Adsorbed layer on the honeycomb lattice, with V₁, V₂, V₃, W₁ and W₂

The infinite honeycomb lattice consists of the integer points (x, y) with x − y not divisible by 3, with metric R² = x² + xy + y². Each site has an occupation n = 0 or 1, and H = Σ V nᵢnⱼ + Σ W nᵢnⱼnₖ, counting each pair once, with couplings labelled by symmetry class. The particles model adatoms on the threefold hollows of a close-packed layer, ignoring any lower symmetry of the substrate. W₁ acts on every image of the triangle (1,0), (2,0), (0,1) (3 per site). W₂ acts on every image of the right triangle (−1,0), (1,0), (0,1) (6 per site).

class | R² | example | pairs per site
1 | 1 | (1,0) to (0,1) | 3/2
2 | 3 | (2,0) to (0,1) | 3
3 | 4 | (−1,0) to (1,0) | 3/2

Bound the least energy per site E₀ at each coverage θ from 0 to 1, for (V₁, V₂, V₃, W₁, W₂) = (−8, 4, 3, 2, −1), (10, 5, 3, −2, 1) and (10, 6, 5, −3, −2).

With spatial averages θ = ⟨n⟩, P = ⟨nᵢnⱼ⟩ and T = ⟨nᵢnⱼnₖ⟩, the energy per site is E = (3/2)V₁P₁ + 3V₂P₂ + (3/2)V₃P₃ + 3W₁T₁ + 6W₂T₂. An inequality that holds in every state of a small cluster can be averaged over all the cluster's symmetry images. That makes it a linear constraint on these moments in any configuration, periodic or not. Below, a, b, c, … are the values on a cluster's sites, in order, and brackets give the classes of their pairs. Coexisting domains of two structures attain the chord between their points (θ, E). Kanamori's method proves a chord to be E₀ by writing E minus the chord as a sum of nonnegative terms.

For (−8, 4, 3, 2, −1), E = −12P₁ + 12P₂ + (9/2)P₃ + 6T₁ − 6T₂. A search of periodic cells suggests these structures, with moments (θ, P₁, P₂, P₃, T₁, T₂):
I: the empty lattice; (0, 0, 0, 0, 0, 0); E = 0
II: particles only at (1,0), (0,1), with periods (2,2), (−2,4) (8-site 2×2 cell); (1/4, 1/12, 0, 0, 0, 0); E = −1
III: particles only where 4x − y ≡ 1, 2, 5, 7, 10, 11 mod 21 (14-site √7×√7 cell); (3/7, 2/7, 1/7, 1/7, 1/7, 1/7); E = −15/14
IV: particles only where x − y ≡ 1, 2 mod 6 (4-site cell); (1/2, 1/3, 1/6, 0, 1/6, 0); E = −1
V: vacancies only where x ≡ 0 mod 3 (6-site √3×√3 cell); (2/3, 4/9, 1/3, 4/9, 2/9, 2/9); E = 2/3
VI: the full lattice; (1, 1, 1, 1, 1, 1); E = 9/2

On the triangle a (1,0), b (2,0), c (0,1) [bc in class 2; abc in T₁], L₁ = ⟨bc(1−a)⟩ = P₂ − T₁ ≥ 0.
On the right triangle a (−1,0), b (1,0), c (0,1) [ac in class 2; abc in T₂], L₂ = ⟨ac(1−b)⟩ = P₂ − T₂ ≥ 0.
On the centred triangle a (1,−1), b (1,0), c (2,0), d (0,1) [ab, bc, bd in class 1; abc, abd, bcd in T₁], L₃ = ⟨abcd + b(1−a)(1−c)(1−d)⟩ = θ − 3P₁ + 3T₁ ≥ 0.
Chord I–II is exact, as E + 4θ = 6L₁ + 6L₂ + 4L₃ + (9/2)P₃ ≥ 0.
On (−1,0), (1,0), (0,1) [ab in class 3; abc in T₂], L₄ = ⟨ab(1−c)⟩ = P₃ − T₂ ≥ 0.
On the regular hexagon a (1,0), b (2,0), c (0,1), d (2,1), e (0,2), f (1,2), add these lines, whose means follow the arrows:
  −3(a + b + c + d + e + f) → −18θ
  3(ab + ac + bd + ce + df + ef) → 18P₁
  3(ad + ae + bc + bf + cf + de) → 18P₂
  3(af + be + cd) → 9P₃
  −3(abc + abd + ace + bdf + cef + def) → −18T₁
  −(abe + abf + acd + acf + adf + aef + bcd + bce + bde + bef + cde + cdf) → −12T₂
Over 2⁶ states the least sum is −3, so L₅ = 1 − 6θ + 6P₁ + 6P₂ + 3P₃ − 6T₁ − 4T₂ ≥ 0.
Chord II–III is exact, as E − (−(2/5)θ − 9/10) = 6L₁ + (3/5)L₂ + (29/5)L₃ + (9/5)L₄ + (9/10)L₅ ≥ 0.
On (1,0), (2,0), (0,1) [ab, ac in class 1; abc in T₁], L₆ = ⟨a(1−b)(1−c)⟩ = θ − 2P₁ + T₁ ≥ 0.
Chord III–IV is exact, as E − (θ − 3/2) = 3L₁ + 5L₃ + (3/2)L₅ + 3L₆ ≥ 0.
On (−1,0), (1,0), (0,1) [bc in class 1; ac in 2; ab in 3; abc in T₂], L₇ = ⟨(1−a)(1−b)(1−c)⟩ = 1 − 3θ + P₁ + P₂ + P₃ − T₂ ≥ 0.
On the centred triangle a (1,−1), b (1,0), c (2,0), d (0,1) [ab, bc, bd in 1; ac, ad, cd in 2], the integer N = a−b+c+d has ⟨N⟩ = 2θ and ⟨N²⟩ = 4θ − 6P₁ + 6P₂, so (N−1)(N−2) ≥ 0 gives L₈ = 1 − θ − 3P₁ + 3P₂ ≥ 0.
On a (1,0), b (2,0), c (0,1), d (1,2) [ab, ac in 1; bc, bd, cd in 2; ad in 3; abc in T₁; abd, acd in T₂], L₉ = ⟨bcd(1−a) + (1−a)(1−b)(1−c)(1−d)⟩ = 1 − 4θ + 2P₁ + 3P₂ + P₃ − T₁ − 2T₂ ≥ 0.
Chord IV–V is exact, as E − (10θ − 6) = (1/2)L₃ + 6L₆ + 3L₇ + (3/2)L₈ + (3/2)L₉ ≥ 0.
On (2,0), (0,1) [in class 2], L₁₀ = ⟨(1−a)(1−b)⟩ = 1 − 2θ + P₂ ≥ 0.
Chord V–VI is exact, as E − ((23/2)θ − 7) = (15/2)L₆ + 3L₇ + L₈ + (3/2)L₉ + (3/2)L₁₀ ≥ 0.

So at chemical potential μ the ground state has θ = 1/4 for −4 < μ < −2/5, θ = 3/7 for −2/5 < μ < 1, θ = 1/2 for 1 < μ < 10 and θ = 2/3 for 10 < μ < 23/2. A linear program at fixed θ also bounds E₀, starting from the range that the one-site moment leaves each term alone (Fréchet's inequalities). The table gives its bound at the θ of II, III, IV and V as larger clusters are admitted, and the worst gap there, relative to the 17/8 by which IV beats a random arrangement with the same θ, which has E = 9/8.

θ | 1/4 | 3/7 | 1/2 | 2/3 | gap
each term alone (Fréchet) | −9/2 | −54/7 | −9 | −13/2 | 376%
plus L on ≤ 3 sites | −3/2 | −9/4 | −15/8 | 1/4 | 55%
plus L on ≤ 4 sites | −1 | −15/14 | −1 | 2/3 | 0
plus L on ≤ 6 sites | −1 | −15/14 | −1 | 2/3 | 0

For (10, 5, 3, −2, 1), E = 15P₁ + 15P₂ + (9/2)P₃ − 6T₁ + 6T₂. The candidates are:
I: θ = 0, E = 0
VII: particles only at (1,0), with periods (3,0), (0,3) (6-site √3×√3 cell); (1/6, 0, 0, 0, 0, 0); E = 0
VIII: particles only where 4x − y ≡ 1, 11 mod 12 (8-site cell); (1/4, 0, 0, 1/6, 0, 0); E = 3/4
IX: particles only where x − y ≡ 1, 5 mod 9 (6-site cell); (1/3, 0, 1/9, 1/9, 0, 0); E = 13/6
IV: θ = 1/2, E = 13/2
X: vacancies only at (−1,0), (0,1), (0,2), (1,3), with periods (3,−3), (3,3) (12-site cell); (2/3, 4/9, 7/18, 1/3, 5/18, 1/6); E = 40/3
XI: vacancies only at (0,1), (0,2), with periods (2,2), (−2,4) (8-site 2×2 cell); (3/4, 7/12, 1/2, 1/2, 5/12, 1/3); E = 18
XII: vacancies only at (0,1), with periods (3,0), (0,3) (6-site √3×√3 cell); (5/6, 2/3, 2/3, 2/3, 1/2, 1/2); E = 23
VI: θ = 1, E = 69/2

Chord I–VII is exact, as E = 6L₁ + 15P₁ + 9P₂ + (9/2)P₃ + 6T₂ ≥ 0.
Chord VII–VIII is exact, as E − (9θ − 3/2) = (3/2)L₅ + 6P₁ + 6P₂ + 3T₁ + 12T₂ ≥ 0.
On the centred triangle a (1,−1), b (1,0), c (2,0), d (0,1) [ab, bc, bd in 1; ac, ad, cd in 2; abc, abd, bcd in T₁], L₁₁ = ⟨acd(1−b) + (1−a)(1−b)(1−c)(1−d)⟩ = 1 − 4θ + 3P₁ + 3P₂ − 3T₁ ≥ 0.
Chord VIII–IX is exact, as E − (17θ − 7/2) = (3/2)L₅ + 2L₁₁ + 9T₁ + 12T₂ ≥ 0.
On the regular hexagon a (1,0), b (2,0), c (0,1), d (2,1), e (0,2), f (1,2) [ab, ac, bd, ce, df, ef in 1; ad, ae, bc, bf, cf, de in 2; af, be, cd in 3], N = a+b+c+d+e+f has ⟨N⟩ = 6θ and ⟨N²⟩ = 6θ + 12P₁ + 12P₂ + 6P₃, so (N−2)(N−3) ≥ 0 gives L₁₂ = 1 − 4θ + 2P₁ + 2P₂ + P₃ ≥ 0.
Chord IX–IV is exact, as E − (26θ − 13/2) = 2L₁₁ + (9/2)L₁₂ + 6T₂ ≥ 0.
On the rectangle a (0,−1), b (−1,0), c (1,0), d (0,1), add:
  a + b + c + d → 4θ
  −2(ab + cd) → −4P₁
  −2(ac + bd) → −4P₂
  −2(ad + bc) → −4P₃
  3(abc + abd + acd + bcd) → 12T₂
Over 2⁴ states the least sum is 0, so L₁₃ = θ − P₁ − P₂ − P₃ + 3T₂ ≥ 0.
On the sites of L₁₂, N = a+b+c+d+e+f has ⟨N⟩ = 6θ and ⟨N²⟩ = 6θ + 12P₁ + 12P₂ + 6P₃, so (N−3)(N−4) ≥ 0 gives L₁₄ = 2 − 6θ + 2P₁ + 2P₂ + P₃ ≥ 0.
Chord IV–X is exact, as E − (41θ − 14) = 3L₇ + 2L₁₁ + 3L₁₃ + (9/2)L₁₄ ≥ 0.
On (−1,0), (1,0), (0,1) [bc in 1; ac in 2; abc in T₂], L₁₅ = ⟨c(1−a)(1−b)⟩ = θ − P₁ − P₂ + T₂ ≥ 0.
On (1,0), (2,0), (0,1) [ab, ac in 1; bc in 2; abc in T₁], L₁₆ = ⟨(1−a)(1−b)(1−c)⟩ = 1 − 3θ + 2P₁ + P₂ − T₁ ≥ 0.
On the sites of L₅, add:
  3(a + b + c + d + e + f) → 18θ
  −5(ab + ac + bd + ce + df + ef) → −30P₁
  −2(ad + ae + bc + bf + cf + de) → −12P₂
  −(af + be + cd) → −3P₃
  3(abc + abd + ace + bdf + cef + def) → 18T₁
  abe + abf + acd + acf + adf + aef + bcd + bce + bde + bef + cde + cdf → 12T₂
Over 2⁶ states the least sum is 0, so L₁₇ = 6θ − 10P₁ − 4P₂ − P₃ + 6T₁ + 4T₂ ≥ 0.
Chord X–XI is exact, as E − (56θ − 24) = 7L₇ + 2L₁₁ + 3L₁₅ + 15L₁₆ + (5/2)L₁₇ ≥ 0.
Chord XI–XII is exact, as E − (60θ − 27) = 6L₇ + 6L₁₀ + 6L₁₅ + 15L₁₆ + (3/2)L₁₇ ≥ 0.
On (1,0), (0,1) [in class 1], L₁₈ = ⟨(1−a)(1−b)⟩ = 1 − 2θ + P₁ ≥ 0.
Chord XII–VI is exact, as E − (69θ − 69/2) = (9/2)L₇ + 15L₁₀ + (21/2)L₁₅ + 6L₁₆ + 9L₁₈ ≥ 0.
So θ = 1/6 for 0 < μ < 9, θ = 1/4 for 9 < μ < 17, θ = 1/3 for 17 < μ < 26, θ = 1/2 for 26 < μ < 41, θ = 2/3 for 41 < μ < 56, θ = 3/4 for 56 < μ < 60 and θ = 5/6 for 60 < μ < 69. At θ = 1/2 the linear program's bound, with Fréchet's inequalities always kept, drops from 13/2 to 63/10 without L₁₁. No other single L matters there.

For (10, 6, 5, −3, −2), E = 15P₁ + 18P₂ + (15/2)P₃ − 9T₁ − 12T₂. The candidates are:
I: θ = 0, E = 0
VII: θ = 1/6, E = 0
XIII: particles only where y ≡ 0 mod 3 (6-site √3×√3 cell); (1/3, 1/9, 0, 1/9, 0, 0); E = 5/2
IV: θ = 1/2, E = 13/2
VI: θ = 1, E = 39/2

Chord I–VII is exact, as E = 9L₁ + 9L₂ + 3L₄ + 15P₁ + (9/2)P₃ ≥ 0.
Chord VII–XIII is exact, as E − (15θ − 5/2) = 2L₂ + (5/2)L₅ + P₂ + 6T₁ ≥ 0.
On a (1,0), b (2,0), c (0,1), d (2,1), e (0,2), add:
  −2(a + b + c + d + e) → −10θ
  2(ab + ac + bd + ce) → 8P₁
  2(ad + ae + bc + de) → 8P₂
  2(be + cd) → 4P₃
  −2(abc + abd + ace) → −6T₁
  −(bde + cde) − 2(bcd + bce) → −6T₂
Over 2⁵ states the least sum is −2, so L₁₉ = 1 − 5θ + 4P₁ + 4P₂ + 2P₃ − 3T₁ − 3T₂ ≥ 0.
Chord XIII–IV is exact, as E − (24θ − 11/2) = 3L₉ + (1/2)L₁₂ + 2L₁₉ ≥ 0.
Chord IV–VI is exact, as E − (26θ − 13/2) = (3/2)L₇ + 3L₉ + (1/2)L₁₁ + (3/2)L₁₉ ≥ 0.
So θ = 1/6 for 0 < μ < 15, θ = 1/3 for 15 < μ < 24 and θ = 1/2 for 24 < μ < 26.

The searches whose results were kept took 0.9 s.